Handy–Bessis bounds for a linear rotor in the potential 4 cos θ − 12 cos²θ − 4 cos⁶θ, with M = 0

A linear rigid rotor at an angle θ to a field has H = J² + V, with V = 4 cos θ − 12 cos²θ − 4 cos⁶θ, in units of its rotational constant. Its angular momentum about the field is M = 0, and J is not truncated. Bound the lowest level of this sector, E₀.

Bounds, including derived ones, are rounded outwards (lower ones down, upper ones up). Widths and widening factors come from the printed numbers.

Let z = cos θ, with a prime for d/dz. The lowest state has no node, so μₜ = ∫zᵗψ dz are the moments of a positive measure. For a test function h, (H − E)h = R with
  R = (z² − 1)h″ + 2zh′ + (−4z⁶ − 12z² + 4z − E)h.
At E = E₀, ∫Rψ dz = 0. Taking h = zᵗ gives
  −4μₜ₊₆ − 12μₜ₊₂ + 4μₜ₊₁ + [t(t + 1) − E]μₜ − t(t − 1)μₜ₋₂ = 0
With μ₀ = 1, in terms of E, μ₁, μ₂, μ₃, μ₄ and μ₅,
  μ₆ = −0.25E + μ₁ − 3μ₂
  μ₇ = 0.5μ₁ − 0.25Eμ₁ + μ₂ − 3μ₃
  μ₈ = −0.5 + 1.5μ₂ − 0.25Eμ₂ + μ₃ − 3μ₄
  μ₉ = −1.5μ₁ + 3μ₃ − 0.25Eμ₃ + μ₄ − 3μ₅

Their Hankel matrix must be positive, also when weighted by 1 − z². For instance,
  μ₄μ₆ − μ₅² = −0.25Eμ₄ + μ₁μ₄ − 3μ₂μ₄ − μ₅² ≥ 0
Where that fails, some h has R > 0, which the integral above forbids at E₀. At E = −13,
  h = z⁴ + z³ + 0.6z² + 0.2z + 0.16
  h′ = 4z³ + 3z² + 1.2z + 0.2
  h″ = 12z² + 6z + 1.2
  R = −4z¹⁰ − 4z⁹ − 2.4z⁸ − 0.8z⁷ − 12.64z⁶ − 8z⁵ + 29.8z⁴ + 25z³ − 1.72z² − 2.36z + 0.88
R is positive for −1 < z < 1. As h > 0 too, the local energy E + R/h exceeds E, and E₀ > −13 (Barta).
At E = −11.65,
  h = z⁸ − z⁶ − z⁵ + 1.1z⁴ − 0.2z³ + 0.52z² − 0.23z + 0.128
  h′ = 8z⁷ − 6z⁵ − 5z⁴ + 4.4z³ − 0.6z² + 1.04z − 0.23
  h″ = 56z⁶ − 30z⁴ − 20z³ + 13.2z² − 1.2z + 1.04
  R = −4z¹⁴ + 4z¹² + 4z¹¹ − 16.4z¹⁰ + 4.8z⁹ + 93.57z⁸ + 8.92z⁷ − 127.362z⁶ − 34.85z⁵ + 57.775z⁴ + 20.11z³ − 6.478z² − 1.4275z + 0.4512
R is positive for −1 < z < 1. Also h > 0, so E₀ > −11.65.
At E = −9,
  h = −z⁴ + 10z³ + 6z² + 4z + 1.5
  h′ = −4z³ + 30z² + 12z + 4
  h″ = −12z² + 60z + 12
  R = 4z¹⁰ − 40z⁹ − 24z⁸ − 16z⁷ + 6z⁶ − 124z⁵ − 61z⁴ + 186z³ + 100z² − 10z + 1.5
R is positive for −1 < z < 1, with minimum 0.56 at z ≈ −0.787. Here h changes sign at z ≈ −0.443. Kept only where h < 0, so that hR < 0, the test function is a trial state of energy below E, so E₀ < −9.
At E = −11.55,
  h = −z⁸ + z⁶ + 1.3z⁵ − 0.8z⁴ + 0.4z³ − 0.4z² + 0.43z − 0.034
  h′ = −8z⁷ + 6z⁵ + 6.5z⁴ − 3.2z³ + 1.2z² − 0.8z + 0.43
  h″ = −56z⁶ + 30z⁴ + 26z³ − 9.6z² + 2.4z − 0.8
  R = 4z¹⁴ − 4z¹² − 5.2z¹¹ + 15.2z¹⁰ − 5.6z⁹ − 93.95z⁸ − 13.32z⁷ + 124.486z⁶ + 46.015z⁵ − 48.84z⁴ − 23.34z³ + 4.708z² + 3.2905z + 0.4073
R is positive for −1 < z < 1, with minimum 0.0095 at z ≈ −0.670. Here h changes sign at z ≈ 0.0854, so E₀ < −11.55.
The table has the best bounds found as more moments are used, each with an exactly checked h. Diagonalization guides the search for E. The interval's width is relative to the first excitation energy in this sector, E₁ − E₀ ≈ 6.81.

moments up to | matrix size | E₀ | width | seconds
z⁶ | 4 | [−20.1, 0.4] | 3.0 | 0.04
z⁸ | 5 | [−15.1, −3.7] | 1.7 | 0.03
z¹⁰ | 6 | [−12.7, −10.0] | 0.40 | 0.03
z¹² | 7 | [−11.83, −11.36] | 0.069 | 0.03
z¹⁴ | 8 | [−11.634, −11.565] | 0.010 | 0.05
z¹⁶ | 9 | [−11.6026, −11.5943] | 0.0012 | 0.05
z²⁰ | 11 | [−11.598298, −11.598222] | 1.1×10⁻⁵ | 0.08
z²⁴ | 13 | [−11.59825915, −11.59825871] | 6.5×10⁻⁸ | 0.1

With moments up to z¹²: leaving out the matrix weighted by 1 − z² widens the interval to [−42.2, −10.1], by a factor of 68.

E₀ is concave in the coefficient of z⁶ in V, with slope ⟨z⁶⟩. The same method gives E₀ ≥ −11.8726052 at −4.5 and E₀ ≥ −11.3267439 at −3.5. The chords to E₀ ≤ −11.59825871 at −4 put ⟨z⁶⟩ in [0.5430, 0.5487], and diagonalization gives 0.5459.

Perturbation theory about the free rotor multiplies its lowest state by 1 + h₁ + h₂ + …, with
  h₁ = (−42z + 48z² + 3z⁴ + 2z⁶)/21
  h₂ = (−21441420z + 13123128z² − 13873860z³ + 7462464z⁴ − 1009008z⁵ + 1035040z⁶ − 660660z⁷ + 675465z⁸ + 35868z¹⁰ + 10780z¹²)/4414410
Its partial sums, of the terms as rounded, compare with the best bounds on E₀ as follows.

order | energy term | sum | (sum − nearer bound)/(E₁ − E₀)
0 and 1 | −32/7 ≈ −4.57 | −4.57 | 1.0
2 | ≈ −5.95 | −10.52 | 0.16
3 | ≈ −10.67 | −21.19 | −1.4
4 | ≈ −15.27 | −36.46 | −3.7
5 | ≈ 1.85 | −34.61 | −3.4
6 | ≈ 104.58 | 69.97 | 12

Let E* be the lowest level for M = 1. With test functions (1 − z²)^(1/2) h,
  R = (z² − 1)h″ + 4zh′ + (−4z⁶ − 12z² + 4z + 2 − E)h
  −4μₜ₊₆ − 12μₜ₊₂ + 4μₜ₊₁ + [(t + 1)(t + 2) − E]μₜ − t(t − 1)μₜ₋₂ = 0
  μ₆ = 0.5 − 0.25E + μ₁ − 3μ₂
  μ₇ = 1.5μ₁ − 0.25Eμ₁ + μ₂ − 3μ₃
  μ₈ = −0.5 + 3μ₂ − 0.25Eμ₂ + μ₃ − 3μ₄
At E = −6,
  h = z⁴ − 0.12z + 0.24
  h′ = 4z³ − 0.12
  h″ = 12z²
  R = −4z¹⁰ + 0.48z⁷ − 12.96z⁶ + 4z⁵ + 36z⁴ + 1.44z³ − 15.36z² − 0.48z + 1.92
R is positive for −1 < z < 1, with minimum 0.014 at z ≈ −0.545. Also h > 0, so E* > −6.
At E = −3.7,
  h = −z⁶ + 2z⁵ − z⁴ + 2z³ − 2z² + 1.7z − 0.6
  h′ = −6z⁵ + 10z⁴ − 4z³ + 6z² − 4z + 1.7
  h″ = −30z⁴ + 40z³ − 12z² + 12z − 4
  R = 4z¹² − 8z¹¹ + 4z¹⁰ − 8z⁹ + 20z⁸ − 34.8z⁷ − 37.3z⁶ + 63.4z⁵ + 28.3z⁴ − 21z³ − 5.4z² + 2.09z + 0.58
R is positive for −1 < z < 1, with minimum 0.034 at z ≈ −0.738. Here h changes sign at z ≈ 0.514, so E* < −3.7.
Moments up to z²⁴ put E* in [−4.02369813, −4.02369774], and E* − E₀ in [7.57456058, 7.57456141].